Ground-state bootstrap of an anharmonic well in a magnetic field

A spinless particle of unit mass and charge moves in ℝ², with ħ = 1, in a uniform field B = 1 across the plane. H = ½(p − A)² + V, with A = ½B(−y, x) and
  V = −0.5(x² + y²) − (x² + y²)² − 0.5x²y² + 0.5(x² + y²)³ − x.
Bound the ground energy E₀ on both sides.

Bounds, including those on V and trial energies, are rounded outwards (lower ones down, upper ones up). Widths, growth factors and percentages come from the printed numbers.

Expanded,
  H = 0.5p_x² + 0.5p_y² − 0.5xp_y + 0.5yp_x + 0.5x⁶ + 1.5x⁴y² + 1.5x²y⁴ + 0.5y⁶ − x⁴ − 2.5x²y² − y⁴ − 0.375x² − 0.375y² − x.
Means are averaged over the symmetry y → −y with complex conjugation. The equations of motion are
  i[H, x] = p_x + 0.5y
  i[H, y] = p_y − 0.5x
  i[H, p_x] = 0.5p_y − 3x⁵ − 6x³y² − 3xy⁴ + 4x³ + 5xy² + 0.75x + 1
  i[H, p_y] = −0.5p_x − 3x⁴y − 6x²y³ − 3y⁵ + 5x²y + 4y³ + 0.75y
and stationarity gives
  O = y: ⟨p_y⟩ − 0.5⟨x⟩ = 0
  O = p_x: 0.5⟨p_y⟩ − 3⟨x⁵⟩ − 6⟨x³y²⟩ − 3⟨xy⁴⟩ + 4⟨x³⟩ + 5⟨xy²⟩ + 0.75⟨x⟩ + 1 = 0
  O = xy: ⟨xp_y⟩ + ⟨yp_x⟩ − 0.5⟨x²⟩ + 0.5⟨y²⟩ = 0
  O = xp_x: ⟨p_x²⟩ + 0.5⟨xp_y⟩ + 0.5⟨yp_x⟩ − 3⟨x⁶⟩ − 6⟨x⁴y²⟩ − 3⟨x²y⁴⟩ + 4⟨x⁴⟩ + 5⟨x²y²⟩ + 0.75⟨x²⟩ + ⟨x⟩ = 0
  O = yp_y: ⟨p_y²⟩ − 0.5⟨xp_y⟩ − 0.5⟨yp_x⟩ − 3⟨x⁴y²⟩ − 6⟨x²y⁴⟩ − 3⟨y⁶⟩ + 5⟨x²y²⟩ + 4⟨y⁴⟩ + 0.75⟨y²⟩ = 0
No operator lowers the ground energy, so ⟨O†[H, O]⟩ ≥ 0:
  O = x − iy: −⟨xp_y⟩ + ⟨yp_x⟩ + 0.5⟨x²⟩ + 0.5⟨y²⟩ + 1 ≥ 0
  O = p_x + ip_y: −0.5⟨p_x²⟩ − 0.5⟨p_y²⟩ + 3⟨x⁵p_y⟩ − 3⟨x⁴yp_x⟩ + 6⟨x³y²p_y⟩ − 6⟨x²y³p_x⟩ + 3⟨xy⁴p_y⟩ − 3⟨y⁵p_x⟩ − 4⟨x³p_y⟩ + 5⟨x²yp_x⟩ − 5⟨xy²p_y⟩ + 4⟨y³p_x⟩ − 0.75⟨xp_y⟩ + 0.75⟨yp_x⟩ − ⟨p_y⟩ + 9⟨x⁴⟩ + 18⟨x²y²⟩ + 9⟨y⁴⟩ − 8.5⟨x²⟩ − 8.5⟨y²⟩ − 0.75 ≥ 0
  O = p_x − ip_y: 0.5⟨p_x²⟩ + 0.5⟨p_y²⟩ − 3⟨x⁵p_y⟩ + 3⟨x⁴yp_x⟩ − 6⟨x³y²p_y⟩ + 6⟨x²y³p_x⟩ − 3⟨xy⁴p_y⟩ + 3⟨y⁵p_x⟩ + 4⟨x³p_y⟩ − 5⟨x²yp_x⟩ + 5⟨xy²p_y⟩ − 4⟨y³p_x⟩ + 0.75⟨xp_y⟩ − 0.75⟨yp_x⟩ + ⟨p_y⟩ + 9⟨x⁴⟩ + 18⟨x²y²⟩ + 9⟨y⁴⟩ − 8.5⟨x²⟩ − 8.5⟨y²⟩ − 0.75 ≥ 0
  O = p_x − ix: −⟨p_x²⟩ + 0.5⟨xp_y⟩ − 0.5⟨yp_x⟩ − 3⟨x⁶⟩ − 6⟨x⁴y²⟩ − 3⟨x²y⁴⟩ + 11.5⟨x⁴⟩ + 14⟨x²y²⟩ + 1.5⟨y⁴⟩ − 5.25⟨x²⟩ − 2.5⟨y²⟩ + ⟨x⟩ + 0.125 ≥ 0
  O = p_y − iy: −⟨p_y²⟩ + 0.5⟨xp_y⟩ − 0.5⟨yp_x⟩ − 3⟨x⁴y²⟩ − 6⟨x²y⁴⟩ − 3⟨y⁶⟩ + 1.5⟨x⁴⟩ + 14⟨x²y²⟩ + 11.5⟨y⁴⟩ − 2.5⟨x²⟩ − 5.25⟨y²⟩ + 0.125 ≥ 0
Products of x and p are Weyl-ordered.

The lowest Landau level and V ≥ −2.692, which a sum of squares proves, give E₀ ≥ −2.192.

By themselves, squares O†O with O above weight 3 add nothing, since their leading terms can't cancel. They count in the rows that impose both ⟨O†O⟩ ≥ 0 and ⟨O†[H, O]⟩ ≥ 0. The weights are 1 for x and y and 3 for each momentum. The table has the least and greatest ⟨H⟩ that the constraints allow, for all O up to a weight, from exactly checked semidefinite duals. The width between them is relative to E₀ − min V ≈ 2.37.

constraints | free moments | lower | upper | width | seconds
squares only | 27 | −0.51 | none | — | 0.02
both, weight 3 | 27 | −0.51 | 1.16 | 0.70 | 0.05
both, weight 4 | 48 | −0.368 | −0.17 | 0.084 | 0.2
both, weight 5 | 76 | −0.3263 | −0.301 | 0.011 | 0.7
both, weight 6 | 106 | −0.32429 | −0.32352 | 3.2×10⁻⁴ | 3
both, weight 7 | 148 | −0.32412383 | −0.3241213 | 1.1×10⁻⁶ | 10

A trial state with 46 oscillator states a mode gives E₀ ≤ −0.32412312. With constraints left out at weight 5, each bound's distance from the opposite end of the best interval, [−0.32412383, −0.32412312], grows by the factor in brackets:

restriction | lower | upper
momenta appear in no product | −0.368 (×20) | 0.77 (×47)
no O above weight 3 mixes variables | −0.380 (×26) | 0.43 (×33)
⟨O†[H, O]⟩ ≥ 0 only to weight 4, stationarity kept | −0.3286 (×2.1) | −0.285 (×1.7)
⟨O†O⟩ only to weight 4 | −0.351 (×12) | −0.19 (×5.8)

With ⟨H⟩ at most the trial state's energy, the constraints bound other means, beside uncertified values.

mean of | certified at weight 5 | an optimum with squares only
L = xp_y − yp_x | [0.302, 0.319] | 0.28
x² + y² | [1.207, 1.219] | 1.13
x | [0.737, 0.751] | 0.70
x² − y² | [0.380, 0.393] | 0.35
(x² + y²)² | [2.046, 2.072] | 2.11

The trial states (x + iy)ᵐ exp(−(x² + y²)/4v) have energies
  m = 0: 0.25/v − 0.75v − 8.5v² + 24v³ ≤ 0.440 at v = 0.35
  m = 1: 0.5/v − 0.5 − 1.5v − 25.5v² + 96v³ ≤ 0.974 at v = 0.28
At B = 0, weight 5 and a trial state put the ground energy in [−0.4046, −0.4014], so the diamagnetic shift is in [0.07727, 0.08048]. Keeping the zero-field state adds B²⟨x² + y²⟩/8 ≈ 0.1508, which is 87% above the shift's upper bound. In other fields, at weight 5:

B | E₀ | ⟨xp_y − yp_x⟩
0.5 | [−0.385, −0.358] | [0.134, 0.158]
1.5 | [−0.238, −0.213] | [0.500, 0.533]
2 | [−0.125, −0.101] | [0.738, 0.771]